Proving the ground-state spin of two spin-1 ions joined by two ligands at 90° as the hopping varies

The cluster has eight orbitals and 12 electrons, with model parameters in eV:
- ions A and B: orbitals d₁ and d₂ at ε = −1.4; U = 4, J = 0.8
- ligands L and M: orbitals x and y at ε = −6; U = 4, J = 1.2
Each atom has Σ εᵢnᵢ + U Σ nᵢ↑nᵢ↓, plus Kanamori's (U − 5J/2)nᵢnⱼ − 2J Sᵢ·Sⱼ + J(c†ᵢ↑c†ᵢ↓cⱼ↓cⱼ↑ + h.c.) for each pair of its orbitals. The hopping −t Σσ (c†ᵢσ cⱼσ + h.c.) has t = 0.85 for A(d₁)–L(x), A(d₁)–L(y), B(d₁)–L(y), A(d₁)–M(x), A(d₁)–M(y) and B(d₁)–M(y); t = −0.85 for B(d₁)–L(x) and B(d₁)–M(x).

Let H(λ) be this Hamiltonian with every hopping multiplied by λ. E(S) is the finite model's lowest energy with 12 electrons and total spin S. Which spin is lowest at each point of 1.6 ≤ λ ≤ 2.4?

Lower bounds are rounded down, intervals where the spin is proved are rounded inwards, and those that contain a crossing outwards. Percentages come from the printed intervals.

Values on a grid prove nothing in between, but each E is a minimum of functions linear in λ, and so is concave. It therefore lies above the chord through any two lower bounds, between their points, and below the straight line ⟨H(λ)⟩ of any one trial state, whose slope is that state's hopping energy per unit λ. The lower bounds below come from verified Cholesky factorizations (the numbers of multiplets are 336 for S = 0 and 70 for S = 2; 1 s in all), and the lines from the lowest state at each point, rounded upwards.

λ | E(0) ≥ | line above E(0) | E(2) ≥ | line above E(2) | other spins ≥
1.6 | −28.7653 | −24.8146 − 2.4691λ | −28.7837 | −24.79 − 2.496λ | −28.7716
1.8 | −29.2723 | −24.5978 − 2.5968λ | −29.2963 | −24.5704 − 2.6254λ | −29.2805
1.845 | −29.3898 | −24.5514 − 2.6223λ | −29.4150 | −24.5236 − 2.6511λ | −29.4108
1.85 | −29.4095 | −19.1713 − 5.5341λ | −29.4283 | −24.5184 − 2.6539λ | −29.4313
1.852 | −29.4205 | −19.168 − 5.5358λ | −29.4336 | −24.5164 − 2.655λ | −29.4395
1.855 | −29.4372 | −19.163 − 5.5385λ | −29.4416 | −24.5133 − 2.6567λ | −29.4518
1.86 | −29.4649 | −19.1548 − 5.5429λ | −29.4549 | −24.5081 − 2.6594λ | −29.4723
1.863 | −29.4815 | −19.1499 − 5.5456λ | −29.4629 | −24.5051 − 2.6611λ | −29.4846
1.9 | −29.6873 | −19.09 − 5.5774λ | −29.5617 | −24.4675 − 2.681λ | −29.6371
2.4 | −32.5643 | −18.3976 − 5.9027λ | −30.9590 | −24.019 − 2.8916λ | −31.7759

The lines above E(0) from λ = 1.9 and 2.4 meet at λ ≈ 2.1285, at a height of −30.9615. The nearest rival chord, under the other spins, is at −30.6145 there and clears both ends too, so S = 0 on that whole interval. Between λ = 1.9 and 1.863, the chord under the other spins minus the line −19.09 − 5.5774λ above E(0) goes from 0.04996 to −0.0039038, which gives S = 0 from 1.9 down to 1.866. The points were chosen one at a time, each near the middle of a long stretch that was still open. Using every interval's chords and the lines from its two ends, they decide this much:

point added | proved | share of the range left open
1.6 and 2.4 | S = 2 on (1.6, 1.608); S = 0 on (2.033, 2.4) | 53%
1.8 | S = 2 on (1.6, 1.808); S = 0 on (1.948, 2.4) | 18%
1.9 | S = 2 on (1.6, 1.815); S = 0 on (1.876, 2.4) | 7.6%
1.85 | S = 2 on (1.6, 1.841); S = 0 on (1.866, 2.4) | 3.1%
1.86 | S = 2 on (1.6, 1.841); S = 0 on (1.866, 2.4) | 3.1%
1.855 | S = 2 on (1.6, 1.841); S = 0 on (1.866, 2.4) | 3.1%
1.845 | S = 2 on (1.6, 1.847); S = 0 on (1.866, 2.4) | 2.4%
1.863 | S = 2 on (1.6, 1.847); S = 0 on (1.866, 2.4) | 2.4%
1.852 | S = 2 on (1.6, 1.847); S = 0 on (1.866, 2.4) | 2.4%

The quintet and the singlet cross somewhere in 1.847 ≤ λ ≤ 1.866. At λ = 1.855 their lines' slopes are −2.6567 and −5.5385, so raising λ favours the singlet.